Second-order bounds on the electric field gradient at N in NS⁺

NS⁺ has a bond of 1.43 Å, with z pointing from N to S. Ĥ is the Coulomb Hamiltonian of 10 electrons (12 more are frozen) in 8 orbitals: 5σ² 6σ² 7σ² 2π⁴ of Hartree–Fock (RHF) in cc-pVTZ, and the 3 virtual combinations closest to the STO-3G space. Its rounded integrals define a finite-basis problem, not the continuum one. Energies are in Eh, with totals counted from E(RHF) = −451.622 Eh. The Fock levels are 5σ −1.612 (58% on N), 6σ −1.115 (66% on S), 7σ −0.893 (68% on N), 2π −0.848 (55% on S), 3π −0.214 (54% on N) and 8σ 0.241 (60% on S). Percentages are uncertified weights of orbitals on atoms and, below, of vectors in excitations i → a of the RHF determinant (only the largest are listed).

ψ is the lowest of 328 ¹A₁ states (in C₂v), and A is the electric field gradient at N, Σq(3z² − r²)/r⁵ over all other charges q, about that nucleus (in a.u.). Operators are projected on these states. Enclose ⟨A⟩ in ψ with a width quadratic in the error of the trial states φ: the normalized Møller–Plesset wavefunctions through a given order. A sharp floor under the second level may be used. Bounds are rounded outwards. Widths are taken from the printed bounds; other table entries, intermediate steps and diagnostics use unrounded values.

As exceptions, shares of the width and ratios quoted in the text come from the printed numbers. The bound s on the sine of φ's angle to ψ is rounded up.

The one-electron matrix of A has the rounded eigenvalues −3.26, −0.2, −0.05 (×2), −0.03, 0.07, 1.17 (×2), and the nuclei and frozen electrons add 0.60. Filling the unrounded ones from either end with 5 pairs gives A₋ = −6.6 ≤ A ≤ A₊ = 5.3. The second ¹A₁ level (94% 2π → 3π), rounded down, is β = 0.158. A verified Cholesky factorization of Ĥ − β plus a rank-one term proves that only ψ lies below it (this step needs the whole matrix, and is not timed below). Let E and a be the means in φ, r = (Ĥ − E)φ, σ = ‖r‖ and f = (A − a)φ. By Temple and Eckart, the sine of φ's angle to ψ is at most s = σ/√(σ² + (β − E)²).

For x ⊥ φ, subtracting [Ĥ, |x⟩⟨φ| − |φ⟩⟨x|] from A leaves ⟨A⟩ unchanged since ψ is an eigenstate (the hypervirial theorem). In φ, the mean becomes a′ = a − 2⟨r, x⟩ and the spread ρ = ‖f − Kx‖, where K is Ĥ − E projected off φ. Splitting ψ along and across φ then puts ⟨A⟩ between a′ ∓ 2sρ + s²(A∓ − a′ ∓ 2σ‖x‖), and solving Kx ≈ f removes the term linear in s.

Order 4 has E = −0.1407 and σ = 0.01423, so s = 0.01423/√(0.01423² + 0.2987²) ≈ 0.0476. It has a = −1.4930, ‖f‖ = 2.532 and ⟨r, f⟩ = −0.00496. On f, K has mean 0.68717 and root mean square 0.75703, so the best multiple is x = (0.68717/0.75703²) f = 1.20 f, with ρ = 2.532×√(1 − (0.68717/0.75703)²) ≈ 1.06. With x minimizing ρ among m vectors f, Kf, …:
m | ms | ρ | ‖x‖ | a′ | 2sρ | lower | upper
0 | – | 2.53 | 0 | −1.4930 | 0.241 | −1.75 | −1.23
1 | 0.5 | 1.06 | 3.04 | −1.4811 | 0.101 | −1.60 | −1.36
2 | 2 | 0.485 | 4.01 | −1.4762 | 0.0462 | −1.54 | −1.41
4 | 4 | 0.118 | 4.41 | −1.4749 | 0.0112 | −1.498 | −1.448
8 | 6 | 0.00722 | 4.45 | −1.4744 | 0.000687 | −1.488 | −1.458
16 | 8 | 4.34×10⁻⁵ | 4.45 | −1.4743 | 4.13×10⁻⁶ | −1.487 | −1.458

At m = 8 the bounds are −1.4744 − 0.000687 − 0.00226×(5.13 + 0.13) and −1.4744 + 0.000687 + 0.00226×(6.77 + 0.13). The two terms in ρ are then 4.6% of the width, against 93% at m = 0. The last x is 50% 7σ → 8σ, 36% 2π → 3π and 5.0% 2π³ → 3π³, and its largest contributions to a′ − a are 0.013 (7σ → 8σ), −0.0068 (2π → 3π) and 0.0048 (2π³ → 3π³).

Diagonalization gives −1.47401, from which these errors are counted. Each row uses the first m within 15% of its best width, and the last column divides its width by 0.217, the distance from RHF's −1.691 to the uncertified true −1.474 (A₋ or A₊ marks a bound no better than that):
φ | dimension | σ | s | error of a | of the last a′ | width at m = 0 | m used | lower | upper | relative width
RHF | 1 | 0.475 | 0.949 | −0.22 | 0.029 | 12 | 0 | A₋ | A₊ | 55
order 1 | 44 | 0.221 | 0.623 | −0.17 | −0.0024 | 12 | 4 | −4.6 | 2.2 | 31
order 2 | 251 | 0.0644 | 0.213 | −0.059 | −0.0026 | 2.8 | 8 | −1.74 | −1.14 | 2.8
order 3 | 328 | 0.0282 | 0.0943 | −0.035 | −0.00081 | 1.2 | 8 | −1.53 | −1.41 | 0.55
order 4 | 328 | 0.0142 | 0.0476 | −0.019 | −0.00029 | 0.52 | 8 | −1.488 | −1.458 | 0.14
order 6 | 328 | 0.00383 | 0.0129 | −0.0051 | −3.2×10⁻⁵ | 0.14 | 16 | −1.4749 | −1.4729 | 0.0092
order 8 | 328 | 0.00119 | 0.00399 | −0.0014 | −3.1×10⁻⁶ | 0.041 | 16 | −1.47410 | −1.47390 | 0.00092

For RHF the commutator gains less than 15%. From order 1 to order 8, s falls 160-fold, the plain width 290-fold and the corrected one 34000-fold. The RHF value, −1.691254, is first excluded by order 3, and order 8 proves that correlation in this space raises ⟨A⟩ by 0.21715 to 0.21736 a.u. ⟨A⟩ is negative, as order 2 is the first to prove. Of the uncertified shift, 0.217, changes of occupation (chiefly 6σ −0.014, 7σ −0.024, 2π −0.164, 3π +0.182 and 8σ +0.030) supply 0.063. The other 0.154 is off-diagonal, A_pq times the density matrix, with its largest terms from 7σ–8σ (2×1.47×0.0275 ≈ 0.081), 2π–3π (4×0.585×0.0158 ≈ 0.037) and 6σ–8σ (2×0.410×0.0213 ≈ 0.017).

Changing N–S from 1.43 Å, with new orbitals, order 8 gives:
N–S | RHF | range | s | m | ρ | a′ | lower | upper
1.20 Å | −1.84 | [−7.2, 6] | 0.00091 | 16 | 1.4×10⁻⁵ | −1.749664 | −1.749669 | −1.749657
1.70 Å | −1.52 | [−5.9, 4.9] | 0.11 | 8 | 0.029 | −1.00 | −1.07 | −0.92
1.90 Å | −1.76 | [−5.5, 4.7] | no bound | – | – | – | – | –
2.30 Å | −4.14 | [−5.37, 4.55] | no bound | – | – | – | – | –